Delsarte–Yudin and Cohn–Woo three-point bounds for 24 axes on ℝP⁷ with the Coulomb repulsion 1/r

N = 24 undirected axes in ℝ⁸ act as classical particles. Two at an angle θ have the distance r = sin θ. The energy E sums 1/r over all 276 pairs, and E₀ is its minimum.

Bounds are rounded outwards (lower ones down, upper ones up). The percentages that pairs and triples leave or close come from the printed bounds.

With t = cos²θ, a pair has f(t) = 1/(1 − t)^(1/2). The zonal polynomials of ℝP⁷ are P₁ = (8t − 1)/7, P₂ = (40t² − 20t + 1)/21, P₃ = (896t³ − 840t² + 180t − 5)/231, P₄ = (3840t⁴ − 5376t³ + 2240t² − 280t + 5)/429, … By the addition theorem, each structure factor S_k = 1 + (1/12) Σ_pairs P_k(t) is a sum of squares. For h = Σ c_k P_k,
E = 288 c₀ − 12 h(1) + Σ_pairs (f − h) + 12 Σ_(k≥1) c_k S_k,
so E₀ ≥ 288 c₀ − 12 h(1) if h ≤ f and c₁, c₂, … ≥ 0.

Where should h touch f? The uniform moments are ⟨t^j⟩ = 1/8, 3/80, … If S₁ to S_m vanished, a particle's 23 partners would have Σ t^j = 24⟨t^j⟩ − 1 = 2, −1/10, … up to j = m. Rule m, the Gauss or Radau quadrature for these sums, puts w partners at each root t of a polynomial. As f's derivatives are nonnegative, its Hermite interpolant there is an h ≤ f. Each has c_k ≥ 0, and proves E₀ ≥ 12 Σ w f. The last column is the rule's own 1 + Σ w P_(m+1)(t), which no real configuration can make negative. All entries are calculated from the unrounded t and w.
m | polynomial | t (w) | f(t) | lower bound | S_(m+1)
1 | 23t − 2 | 2/23 (23) | 1.047 | 288.844 | 0.52
At m = 2, the rule has a root outside (0, 1). Rule 1 has S₃ = 1.5, S₄ = 0.69, S₅ = 1.1, S₆ = 0.97, S₇ = 0.97, and nothing negative up to k = 12, so by duality those degrees add nothing.

The tangent at t = 0.09 is, to 5 decimals,
h = 1.04828 + 0.57598(t − 0.09)
= 0.99645 + 0.57598t
= 1.06844 + 0.50398 P₁.
Here f − h = (t − 0.09)² f⁽²⁾(ξ)/2 ≥ 0, h(1) = 1.5724 and E₀ ≥ 288.84.

Rule 1 needs equiangular axes with Σ_z (x·z)(z·y) = 3 x·y. Among the 22 triangles on a pair, positive minus negative products of cosines would number 1/√t = 3.3912, so 12.6956 would be positive, which isn't an integer. About one particle, each of its partners would see others at azimuthal cosines 0.228 (×12.696), −0.418 (×9.304), so (from the unrounded values) their structure factors on S⁶ would start 0, 0, 0.7, 0.46, 1.57, 1.48.

For three distinct particles x, y, z let u = x·y, v = x·z, p = y·z − uv and q = (1 − u²)(1 − v²). The zonal polynomials of the azimuths about x become Q₀ = 1, Q₁ = p, Q₂ = (7p² − q)/6, Q₃ = (3p³ − pq)/2, Q₄ = (33p⁴ − 18p²q + q²)/16, Q₅ = (143p⁵ − 110p³q + 15pq²)/48, … Averaged over triples, for i, j of the parity of k, M_k[i, j] = 22⟨u^i v^j Q_k⟩ + ⟨u^(i+j) (1 − u²)^k⟩ is positive semidefinite, by the same addition theorem, and the Gram determinant requires q ≥ p². A semidefinite program adds this up to total degree D, and interval arithmetic verifies its bound (D = 20 lost precision and is left out).
D | moments | nearest shells t (w) with w > 0.06, uncertified | lower bound | seconds
8 | 14 | 0.09 (23) | no gain | 0.4
12 | 33 | 0.09 (23) | no gain | 0.4
16 | 63 | 0.09 (23) | no gain | 1.2

The best of 1000 numerical descents has, numerically, 3 kinds of site (12 + 6 + 6), with t from 0.028 to 0.184. Its verified energy gives 288.844 ≤ E₀ ≤ 288.989. Random positions average 299.87, so the correlation energy (the amount that the upper bound saves) is 10.88. Pairs alone leave 1.3% of the correlation energy. Triples close 0% of that at D = 8, 0% at D = 12 and 0% at D = 16, leaving 1.3%.